Six strictly correlated electrons in a row of three model atoms

On a continuous line, the density ρ is a sum of normalized peaks, with weights 1 for exp(−3|x|), 2 for exp(−1.5|x − 5|) and 3 for exp(−|x − 10|). Pairs at distance d repel with w = 1/(d + 1). V is the least mean repulsion of any plan, a joint distribution of the six positions with density ρ.

Bounds on the repulsion are rounded outwards (lower ones down, upper ones up). Gaps come from the printed numbers.

Let N(x) be the mean number to the left of x. For falling, convex w, Seidl's plan is optimal (Colombo, De Pascale and Di Marino): draw t uniformly from (0, 1), and put the electrons where N(x) = t, t + 1, t + 2, t + 3, t + 4 and t + 5. It keeps the count in every interval as steady as whole numbers allow. Here the electrons' territories meet at x = 1.50, 4.99, 6.84, 9.60 and 10.41.

To bound its energy, cut t into K equal slices. Since w is convex, a pair's mean repulsion in a slice is at least w at its mean distance (Jensen), and at most the chord of w there, drawn across all distances that the positions' ranges allow (w at the least, if they are unbounded). For K = 5, with the chords from unrounded positions:
t | ranges of the positions | mean positions | repulsion ≥ | ≤
0 to 0.2 | −∞ to −0.31, 1.50 to 3.92, 4.99 to 5.14, 6.84 to 8.04, 9.60 to 9.78, 10.41 to 10.63 | −0.640, 3.271, 5.064, 7.478, 9.689, 10.513 | 3.172 | 3.470
0.2 to 0.4 | −0.31 to −0.07, 3.92 to 4.38, 5.14 to 5.33, 8.04 to 8.69, 9.78 to 9.93, 10.63 to 10.92 | −0.177, 4.174, 5.228, 8.395, 9.856, 10.766 | 3.378 | 3.422
0.4 to 0.6 | −0.07 to 0.07, 4.38 to 4.65, 5.33 to 5.58, 8.69 to 9.09, 9.93 to 10.07, 10.92 to 11.32 | 0.000, 4.525, 5.445, 8.901, 10.000, 11.106 | 3.421 | 3.456
0.6 to 0.8 | 0.07 to 0.30, 4.65 to 4.84, 5.58 to 5.99, 9.09 to 9.37, 10.07 to 10.22, 11.32 to 12.02 | 0.18, 4.75, 5.77, 9.24, 10.14, 11.63 | 3.341 | 3.382
0.8 to 1 | 0.30 to 1.50, 4.84 to 4.99, 5.99 to 6.84, 9.37 to 9.60, 10.22 to 10.41, 12.02 to ∞ | 0.614, 4.921, 6.352, 9.488, 10.312, 13.015 | 3.076 | 3.358

Averaging over the slices, with the last upper bound standing for V in gap/V:
K | V ≥ | V ≤ | gap/V | time
1 | 3.21 | 6.09 | 88% | 0.03 s
2 | 3.24 | 3.89 | 20% | 0.02 s
5 | 3.2776 | 3.4176 | 4.3% | 0.04 s
20 | 3.2879 | 3.3037 | 0.48% | 0.2 s
100 | 3.28912 | 3.29058 | 0.044% | 0.9 s
500 | 3.289225 | 3.289400 | 0.0053% | 4 s

The dual certificate is the Kantorovich potential u, whose slope at x is the leftward force from the other electrons when one is at x. With u(−∞) = 0, uncertified and from unrounded positions:
x | ρ | N(x) | the others | u′ | u
−1 | 0.075 | 0.025 | 2.5, 5.0, 7.0, 9.6, 10.4 | 0.10 | 0.70
0 | 1.5 | 0.501 | 4.5, 5.4, 8.9, 10.0, 11.1 | 0.08 | 0.79
1 | 0.079 | 0.978 | 5.0, 6.7, 9.6, 10.4, 14.2 | 0.09 | 0.87
2 | 0.021 | 1.010 | −1.3, 5.0, 6.9, 9.6, 10.4 | 0.06 | 0.94
3 | 0.076 | 1.051 | −0.8, 5.0, 7.2, 9.6, 10.5 | 0.13 | 1.04
4 | 0.34 | 1.227 | −0.3, 5.2, 8.1, 9.8, 10.7 | 0.25 | 1.22
5 | 1.5 | 2.010 | −1.3, 2.0, 6.9, 9.6, 10.4 | 0.09 | 1.51
6 | 0.36 | 2.804 | 0.3, 4.8, 9.4, 10.2, 12.0 | −0.13 | 1.36
7 | 0.15 | 3.025 | −1.0, 2.5, 5.0, 9.6, 10.4 | −0.03 | 1.29
8 | 0.22 | 3.192 | −0.3, 3.9, 5.1, 9.8, 10.6 | 0.09 | 1.32
9 | 0.56 | 3.549 | 0.0, 4.6, 5.5, 10.0, 11.2 | 0.25 | 1.49
10 | 1.5 | 4.499 | 0.0, 4.5, 5.4, 8.9, 11.1 | −0.07 | 1.67
11 | 0.55 | 5.448 | 0.0, 4.5, 5.4, 8.8, 10.0 | −0.39 | 1.34
12 | 0.20 | 5.797 | 0.3, 4.8, 6.0, 9.4, 10.2 | −0.25 | 1.03
13 | 0.075 | 5.925 | 0.6, 4.9, 6.4, 9.5, 10.3 | −0.16 | 0.83
14 | 0.027 | 5.973 | 0.9, 5.0, 6.7, 9.6, 10.4 | −0.11 | 0.70
15 | 0.010 | 5.990 | 1.2, 5.0, 6.8, 9.6, 10.4 | −0.08 | 0.60

Moving the peaks, with their shapes fixed (K = 200):
centres | V ≥ | V ≤
0, 2.5, 5 | 4.57955 | 4.58048
0, 3.75, 7.5 | 3.77267 | 3.77331
0, 7.5, 15 | 2.76604 | 2.76670
0, 10, 20 | 2.49323 | 2.49400